Casimir inequalities for a spin-½ Heisenberg strip with five sites, one triangle and one pendant spin per cell

Each cell n ∈ ℤ has spins aₙ, bₙ, cₙ, dₙ and fₙ of length ½ (ħ = 1), and

H = Σₙ [aₙ·bₙ + aₙ·cₙ + bₙ·cₙ + 2 (cₙ·dₙ + fₙ·aₙ₊₁) + cₙ·fₙ].

Bound the ground-state energy per cell, e, in exact rationals by adding angular momenta.

Bounds and percentage ranges are rounded outwards (lower ends down, upper ends up), but a fraction's decimal after ≈ is rounded to the nearest. The gap and percentages come from the printed bounds.

Averaged over n, let x = ⟨aₙ·bₙ⟩, y = ⟨aₙ·cₙ⟩, z = ⟨bₙ·cₙ⟩, u = ⟨cₙ·dₙ⟩, v = ⟨cₙ·fₙ⟩ and w = ⟨fₙ·aₙ₊₁⟩, so that e = x + y + z + 2u + v + 2w. A block here is two groups of spins, with one coupling inside each and one between them. The pairs in a group of total length A add up to [A(A + 1) − Σs(s + 1)]/2, and groups of lengths A ≥ B have a scalar product in [−B(A + 1), AB]. A block's lowest level is a linear inequality on the means, and a linear program combines these.

Single bonds give x ≥ −3/4, y ≥ −3/4, z ≥ −3/4, u ≥ −3/4, v ≥ −3/4 and w ≥ −3/4, so e ≥ −3/4 − 3/4 − 3/4 − 3/2 − 3/4 − 3/2 = −6.

Blocks of three spins:
- (a₁ + b₁ + c₁)² ≥ 3/4 (spin ½ or more) puts its three pairs' sum at or above (3/4 − 3×3/4)/2, so x + y + z ≥ −3/4 (the last optimum had −9/4).
- c₁·(d₁ + f₁) ≥ −½×(1 + 1), so u + v ≥ −1 (was −3/2).
Then e = (x + y + z) + u + (u + v) + 2w ≥ −3/4 − 3/4 − 1 − 3/2 = −4. An optimal point is x = −1/4, y = −1/4, z = −1/4, u = −3/4, v = −1/4, w = −3/4. Such blocks of four, five or six gain nothing in x, y, z, u, v and w alone.

Bring in the uncoupled p = ⟨bₙ·dₙ⟩ and q = ⟨aₙ·dₙ⟩, which must cancel in the end:
- With a₁ + b₁ + d₁ of length ½ or 3/2, 3 c₁·(a₁ + b₁ + d₁) + a₁·b₁ + a₁·d₁ + b₁·d₁ is at least −9/4 − 3/4 = −3 or −15/4 + 3/4 = −3, so x + 3y + 3z + 3u + p + q ≥ −3.
- a₂·(f₁ + b₂) ≥ −½×(1 + 1), so x + w ≥ −1.
- With a₁ + b₁ of length 0 or 1, −2 d₁·(a₁ + b₁) + a₁·b₁ is at least 0 − 3/4 = −3/4 or −1 + 1/4 = −3/4, so x − 2p − 2q ≥ −3/4.
Then e = (1/3)(x + 3y + 3z + 3u + p + q) + (1/2)(x + w) + (1/6)(x − 2p − 2q) + (u + v) + (3/2)w ≥ −1 − 1/2 − 1/8 − 1 − 9/8 = −15/4 = −3.75. An optimal point is x = −1/4, y = −1/4, z = 0, u = −3/4, v = −1/4, w = −3/4, p = 0, q = 1/4.

Bring in the uncoupled r = ⟨fₙ·bₙ₊₁⟩ and t = ⟨fₙ·cₙ₊₁⟩, which must cancel in the end:
- With a₂ + c₂ of length 0 or 1, 2 (a₂ + c₂)·(f₁ + b₂ + d₂) + 5 a₂·c₂ is at least 0 − 15/4 = −15/4 or −5 + 5/4 = −15/4, so 2x + 5y + 2z + 2u + 2w + 2q + 2t ≥ −15/4.
- (f₁ + a₂ + b₂)² ≥ 3/4 (spin ½ or more) puts its three pairs' sum at or above (3/4 − 3×3/4)/2, so x + w + r ≥ −3/4.
- (b₁ + c₁ + d₁)² ≥ 3/4 (spin ½ or more) puts its three pairs' sum at or above (3/4 − 3×3/4)/2, so z + u + p ≥ −3/4.
- With b₂ + c₂ of length 0 or 1, −2 f₁·(b₂ + c₂) + b₂·c₂ is at least 0 − 3/4 = −3/4 or −1 + 1/4 = −3/4, so z − 2r − 2t ≥ −3/4.
Then e = (1/5)(2x + 5y + 2z + 2u + 2w + 2q + 2t) + (2/5)(x + w + r) + (1/5)(x − 2p − 2q) + (2/5)(z + u + p) + (1/5)(z − 2r − 2t) + (1/5)u + (u + v) + (6/5)w ≥ −3/4 − 3/10 − 3/20 − 3/10 − 3/20 − 3/20 − 1 − 9/10 = −37/10 = −3.7. An optimal point is x = −3/20, y = −3/20, z = −3/20, u = −3/4, v = −1/4, w = −3/4, p = 3/20, q = 3/20, r = 3/20, t = 3/20.

All two-group blocks of up to six among seven consecutive spins (ordered a₁, b₁, c₁, d₁, f₁, a₂, …), with 30 unknowns, stay at −37/10. The uncoupled p, q, r and t were picked with hindsight, by trying subsets of the means in this program's certificate.

From above, take products of blocks in which two groups at full length are coupled to their least total spin. The projection theorem gives the moments, and a bond between blocks has their product. Periods of 1 and 2 cells were searched.
- Single spins, repeated every cell: point a₁, c₁ up and b₁, d₁, f₁ down. Then x = −1/4, y = 1/4, z = −1/4, u = −1/4, v = −1/4 and w = −1/4, so e ≤ −3/2 = −1.5.
- Pairs, repeated every cell: couple c₁ with d₁ to a singlet, so that ⟨c₁·d₁⟩ = −3/4; likewise f₁ with a₂; point b₁ up. Then x = 0, y = 0, z = 0, u = −3/4, v = 0 and w = −3/4, so e ≤ −3.
- Up to five spins, repeated every two cells: couple c₁ with d₁ to a singlet, so that ⟨c₁·d₁⟩ = −3/4; likewise f₁ with a₂; couple b₂ + d₂ (spin 1) with c₂ to total spin ½, pointing up, so that, for example, ⟨b₂·c₂⟩ = −1/2, ⟨bᶻ₂⟩ = 1/3 and ⟨cᶻ₂⟩ = −1/6; likewise f₂ + b₃ with a₃, pointing up. Then x = (−1/2 + 0)/2 = −1/4, y = 0, z = (0 − 1/2)/2 = −1/4, u = (−3/4 − 1/2)/2 = −5/8, v = (0 − 1/18)/2 = −1/36 and w = (−3/4 − 1/2)/2 = −5/8, so e ≤ −109/36 ≈ −3.0278.

Numerically, locally translation-invariant density matrices on 11 spins certify e ≥ −3.28635 (1 s for the best cluster tried), and a matrix-product state of bond dimension 32 certifies e ≤ −3.28581 (0.7 s). The gap between the rational bounds −37/10 and −109/36 is 0.672, about 20% of |e| ≈ 3.28581. By the numerical bounds, the rational lower bound's own error is 61 to 62% of that gap.

The matrix-product state has x = −0.200, y = −0.045, z = −0.179, u = −0.685, v = −0.129, w = −0.681, p = 0.141, q = 0.039, r = 0.147 and t = 0.038 (uncertified). Its excess over −37/10 is the sum of each inequality's slack times its multiplier:

inequality | slack | multiplier | product
2x + 5y + 2z + 2u + 2w + 2q + 2t ≥ −15/4 | 0.189 | 1/5 | 0.038
x + w + r ≥ −3/4 | 0.016 | 2/5 | 0.006
x − 2p − 2q ≥ −3/4 | 0.190 | 1/5 | 0.038
z + u + p ≥ −3/4 | 0.027 | 2/5 | 0.011
z − 2r − 2t ≥ −3/4 | 0.201 | 1/5 | 0.040
u ≥ −3/4 | 0.065 | 1/5 | 0.013
u + v ≥ −1 | 0.186 | 1 | 0.186
w ≥ −3/4 | 0.069 | 6/5 | 0.083

These products, from the rounded means, add up to 0.415.

With coupling J on the u and w bonds, e = x + y + z + Ju + v + Jw. Keep to coupled pairs. Other blocks then matter too:
- f₁·(c₁ + a₂) ≥ −½×(1 + 1), so v + w ≥ −1.

J | optimal x, y, z, u, v, w | e ≥
0 to 1/2 | −3/4, 1/4, −1/4, −1/4, −3/4, −1/4 | −3/2 − (1/2)J
1/2 to 4 | −1/4, −1/4, −1/4, −3/4, −1/4, −3/4 | −1 − (3/2)J